³⁴S in the s1/2–d3/2 shell model with a Gaussian force, spin 4

³⁴S is modelled as two protons and four neutrons outside an inert ²⁸Si core, in the finite basis of the orbits 1s1/2 and 0d3/2 at ε = 0 and 1.3 MeV. They interact only through the force v exp(−r₁₂²/(0.6 b)²), for oscillator orbitals of length b, with v = −60, −60, 12 and 12 MeV in triplet-even, singlet-even, triplet-odd and singlet-odd states. Bound E, the lowest of the 4 levels with spin I = 4.

Bounds are rounded outwards (lower ones down, upper ones up). Gaps come from the printed numbers.

Diagonal elements of the interaction V, in MeV:
s1/2–s1/2, J = 0, 1: −1.68, −1.68
s1/2–d3/2, J = 1, 2: −1.19, −0.68 (T = 0) and 0.09, −0.43 (T = 1)
d3/2–d3/2, J = 0…3: −1.27, −0.85, −0.27, −1.13
Between J = 0 pairs in s1/2, d3/2, V ≈ [−1.68, −0.54; −0.54, −1.27].

Average over all determinants of protons (s1/2)², neutrons (s1/2)² (d3/2)². Pair counts times means of the unrounded V, isospin 0 then 1, are 3·(−1.683) + 3·(−1.683) for s1/2–s1/2, 2·(−0.873) + 6·(−0.234) for s1/2–d3/2 and 1·(−0.440) for d3/2–d3/2. With Σε = 2.6, this centroid, taken without regard to spin, is −11.09.

H is the sum over 15 pairs of V + (ε₁ + ε₂)/5, whose lowest eigenvalues, with their (J, T), are at least −1.933 (0, 1), −1.742 (1, 0), −1.246 (1, 0) and −0.612 (3, 0). So E ≥ 15·(−1.933) ≥ −29.00. By Yang's bound one pair state holds at most 6·8/(2·12) = 2 pairs, so filling the multiplets gives E ≥ 6·(−1.933) + 6·(−1.742) + 3·(−1.246) ≥ −25.79.

Minimizing ⟨H⟩ over two-body density matrices that obey necessary conditions gives a lower bound. Coupled to good angular momentum, the matrix has 15 entries, with ⟨I²⟩ = 20 (which fixes the spin only on average) and ⟨T²⟩ ≥ 2. D, Q and G require ⟨O†O⟩ ≥ 0 for O = aa, a†a† and a†a, and T1 and T2 require ⟨O†O + OO†⟩ ≥ 0 for a†a†a† and a†a†a, in blocks labelled by the rank and isospin of O. Where a row's optimum clearly violates a block not yet imposed, one is named. The last row gives up isospin averaging, to fix exactly Z = 2 valence protons.
conditions | blocks, largest size | E ≥ | gap | violated eigenvalue | time
D | 6, 3 | −19.9593 | 636% | G(1, 0): −3.5 | 10 ms
DQ | 12, 3 | −14.7804 | 384% | G(1, 0): −1.4 | 20 ms
DG | 14, 4 | −8.6850 | 89% | Q(1, 0): −0.12 | 20 ms
DQG | 20, 4 | −8.5297 | 81% | T2(1/2, 1/2): −0.24 | 30 ms
+T1 | 27, 5 | −7.1649 | 15% | T2(1/2, 1/2): −0.064 | 40 ms
+T2 | 36, 17 | −7.0482 | 9.1% | – | 70 ms
+sharp Z | 40, 33 | −6.8601 | 0.0049% | – | 0.2 s
From above, diagonalization (4 states, 6 ms) gives −6.8600. So −6.8601 ≤ E ≤ −6.8600 MeV, with the lower bound from the +sharp Z row, whose own certificate isn't printed. Gaps to that upper bound are shares of 2.06 MeV, the depth of V's lowest eigenvalue.

In the trial state, the DQG certificate's squares make up its gap of 1.6697 MeV (G 78%, D 17%, Q 5%). Of its 8 G blocks, these matter most. Listed, from unrounded values, are the lowest eigenvalue at the DQ optimum, the MeV lost if the block is dropped, its squares' value in the trial state, and the main transitions in its leading square.
block | eigenvalue | loss | value | transitions
(1, 0) | −1.36 | 1.4 | 0.89 | 55% d3/2→s1/2, 30% s1/2→s1/2, 12% d3/2→d3/2
(0, 1) | −0.46 | 0.17 | 0.41 | 60% s1/2→s1/2, 40% d3/2→d3/2

The orbits' occupations (uncertified), and the number of pairs in the fullest J = 0 isotriplet:
optimum | s1/2 | d3/2 | pairs
DQ | 2.00 | 4.00 | 5.67
DQG | 2.74 | 3.26 | 1.91
+T1 | 2.90 | 3.10 | 1.63
+T2 | 2.96 | 3.04 | 1.57
diagonalization | 2.99 | 3.01 | 1.49

The lowest level of each of these spins, with the same H, has these two lower bounds and upper bound:
I | DQG | +T2, proton number fixed exactly | E ≤
0 | −12.44 | −12.18 | −12.17
2 | −11.54 | −11.11 | −11.07
4 | −8.53 | −6.87 | −6.86
Above the I = 0 level, I = 2 lies at 1.06 to 1.11 and I = 4 lies at 5.30 to 5.32 MeV.